Borromean windows of AAABB and its parts, in Morse wells

Particles move in the three-dimensional continuum at zero total momentum, with H = Σkᵢpᵢ² + gΣxᵢⱼ v(rᵢⱼ), p = −i∇ and v(r) = exp(−2r) − exp(−r). Here k = ħ²/2m is 1 for A and 1/5 for B, and x is 0 for AA, 1 for AB and 0 for BB. Like particles are bosons. For AAB, ABB, AAAB, AABB and AAABB, numbered as written, bound the critical g above which H has negative spectrum. Which can be bound while none of their parts is?

Bounds are rounded outwards (lower ones down, upper ones up), which can only narrow a proved window. The table's ratios come from the printed bounds, and are also rounded outwards.

Counting nodes at zero energy shows that p² + gv first binds at g₀ ∈ [1.8283, 1.8284]. So a pair binds at g₀(kᵢ + kⱼ)/x, which is in [2.193, 2.195] for AB.
If the kinetic energy T is at least Σaᵢⱼpᵢⱼ², with each pᵢⱼ conjugate to rᵢⱼ, then H ≥ 0 for g ≤ g₀ min(a/x). The naive shares (kᵢ + kⱼ)/(number of bodies − 1) drop each pair's overall motion, and Hall and Post's (kᵢ + kⱼ)(mᵢ + mⱼ)/Σm do not. Better still, take a simplex with squared edges Dᵢⱼ, put (Dⱼₗ − Dᵢₗ)/2Dᵢⱼ of each spectator's pₗ into pᵢⱼ, match T whenever pᵢ = −pⱼ and the rest vanish, and tune D until a is nearly proportional to x. Shares and their equations are exact rationals, used unrounded, and decimals of a/x are rounded down. In the other direction, a trial state has negative energy above g = ⟨T⟩/⟨−Σxv⟩.

AAB. For AB, the naive a/x = 3/5 gives 1.096, and Hall and Post's 36/35 gives 1.880. Edges D₁₂ = 64 and D₁₃ = 35 give p₁₂ = (p₁ − p₂)/2 and p₁₃ = (p₁ − p₃)/2 − (29/70)p₂. Matching needs
a₁₂ + (2048/1225) a₁₃ = 2
(1/4) a₁₂ + (1234/1225) a₁₃ = 6/5
so T = (26/1805) p₁₂² + (1715/1444) (p₁₃² + p₂₃²). Now a/x ≥ 1.187, and nothing binds up to 2.170. A Gaussian with ⟨r²⟩ ≈ (35.6, 19.4) has ⟨T⟩ ≤ 0.2760 and ⟨Σxv⟩ ≤ −0.08533, so its energy is negative from g = 3.235.

ABB. For AB, the naive a/x = 3/5 gives 1.096, and Hall and Post's 0.6545 gives 1.196. Edges D₁₂ = 26 and D₂₃ = 24 give p₁₂ = (p₁ − p₂)/2 − (1/26)p₃ and p₂₃ = (p₂ − p₃)/2. Matching needs
1.2899 a₁₂ + (1/4) a₂₃ ≈ 1.2
0.4260 a₁₂ + a₂₃ ≈ 0.4
so T = 0.9295 (p₁₂² + p₁₃²) + 0.004 p₂₃². Now a/x ≥ 0.9295, and nothing binds up to 1.699. A Gaussian with ⟨r²⟩ ≈ (19.4, 18.0) has ⟨T⟩ ≤ 0.2158 and ⟨Σxv⟩ ≤ −0.08534, so its energy is negative from g = 2.529.

AAAB. For AB, the naive a/x = 2/5 gives 0.731, and Hall and Post's 9/10 gives 1.645. Edges D₁₂ = 79 and D₁₄ = 43 give p₁₂ = (p₁ − p₂)/2 and p₁₄ = (p₁ − p₄)/2 − (18/43)(p₂ + p₃). Matching needs
(3/2) a₁₂ + 1.6877 a₁₄ ≈ 2
(1/2) a₁₂ + 1.0133 a₁₄ ≈ 1.2
so T ≈ 0.00192 (p₁₂² + p₁₃² + p₂₃²) + 1.183 (p₁₄² + p₂₄² + p₃₄²). Now a/x ≥ 1.183, and nothing binds up to 2.162. A Gaussian with ⟨r²⟩ ≈ (35.7, 19.4) has ⟨T⟩ ≤ 0.4115 and ⟨Σxv⟩ ≤ −0.1280, so its energy is negative from g = 3.215.

AABB. For AB, the naive a/x = 2/5 gives 0.731, and Hall and Post's 3/5 gives 1.096. Edges D₁₂ = 121, D₁₃ = 77 and D₃₄ = 54 give p₁₂ = (p₁ − p₂)/2, p₁₃ = (p₁ − p₃)/2 − (2/7)p₂ − (23/154)p₄ and p₃₄ = (p₃ − p₄)/2. Matching needs
a₁₂ + (121/49) a₁₃ = 2
(1/4) a₁₂ + 1.4862 a₁₃ + (1/4) a₃₄ ≈ 1.2
0.4918 a₁₃ + a₃₄ ≈ 0.4
so T ≈ 0.01355 p₁₂² + 0.8044 (p₁₃² + p₁₄² + p₂₃² + p₂₄²) + 0.004364 p₃₄². Now a/x ≥ 0.8044, and nothing binds up to 1.470. A Gaussian with ⟨r²⟩ ≈ (30.6, 19.4, 13.7) has ⟨T⟩ ≤ 0.3744 and ⟨Σxv⟩ ≤ −0.1706, so its energy is negative from g = 2.195.

AAABB. For AB, the naive a/x = 3/10 gives 0.548, and Hall and Post's 0.5538 gives 1.012. Edges D₁₂ = 96, D₁₄ = 59 and D₄₅ = 35 give p₁₂ = (p₁ − p₂)/2, p₁₄ = (p₁ − p₄)/2 − (37/118)(p₂ + p₃) − (12/59)p₅ and p₄₅ = (p₄ − p₅)/2. Matching needs
(3/2) a₁₂ + 2.6475 a₁₄ ≈ 2
(1/2) a₁₂ + 1.5886 a₁₄ + (1/4) a₄₅ ≈ 1.2
0.5279 a₁₄ + a₄₅ ≈ 0.4
so T ≈ 0.001051 (p₁₂² + p₁₃² + p₂₃²) + 0.7548 (p₁₄² + p₁₅² + p₂₄² + p₂₅² + p₃₄² + p₃₅²) + 0.001551 p₄₅². Now a/x ≥ 0.7548, and nothing binds up to 1.380. A Gaussian with ⟨r²⟩ ≈ (31.6, 19.4, 11.5) has ⟨T⟩ ≤ 0.5250 and ⟨Σxv⟩ ≤ −0.2560, so its energy is negative from g = 2.051.

Sums of correlated Gaussians (their number and time in brackets) give upper bounds. A cluster also has negative spectrum once any part of it does, which gives the better upper bound 2.195 for AAB (from AB) and 2.195 for AAAB (from AB). The last column is the critical g relative to the g at which one of the cluster's pairs first binds, so it is at most 1.
cluster | critical g ≥ | ≤, small basis | ≤, large basis | ratio
AAB | 2.170 | 2.199 (8, 0.1 s) | 2.196 (32, 1.3 s) | [0.988, 1.000]
ABB | 1.699 | 1.986 (8, 0.2 s) | 1.979 (32, 1.8 s) | [0.774, 0.903]
AAAB | 2.162 | 2.246 (6, 0.3 s) | 2.196 (28, 3.9 s) | [0.984, 1.000]
AABB | 1.470 | 1.794 (10, 0.4 s) | 1.789 (48, 12 s) | [0.669, 0.816]
AAABB | 1.380 | 1.698 (6, 1 s) | 1.688 (28, 26 s) | [0.628, 0.770]
For AAB no window below the pair's 2.193 is proved. ABB is bound with no bound part for 1.979 < g ≤ 2.193. For AAAB no window below the pair's 2.193 is proved. AABB has negative spectrum before any pair does, but ABB is only excluded up to 1.699, so which of them binds first is undecided. AAABB has negative spectrum before any pair does, but AABB is only excluded up to 1.470, so which of them binds first is undecided.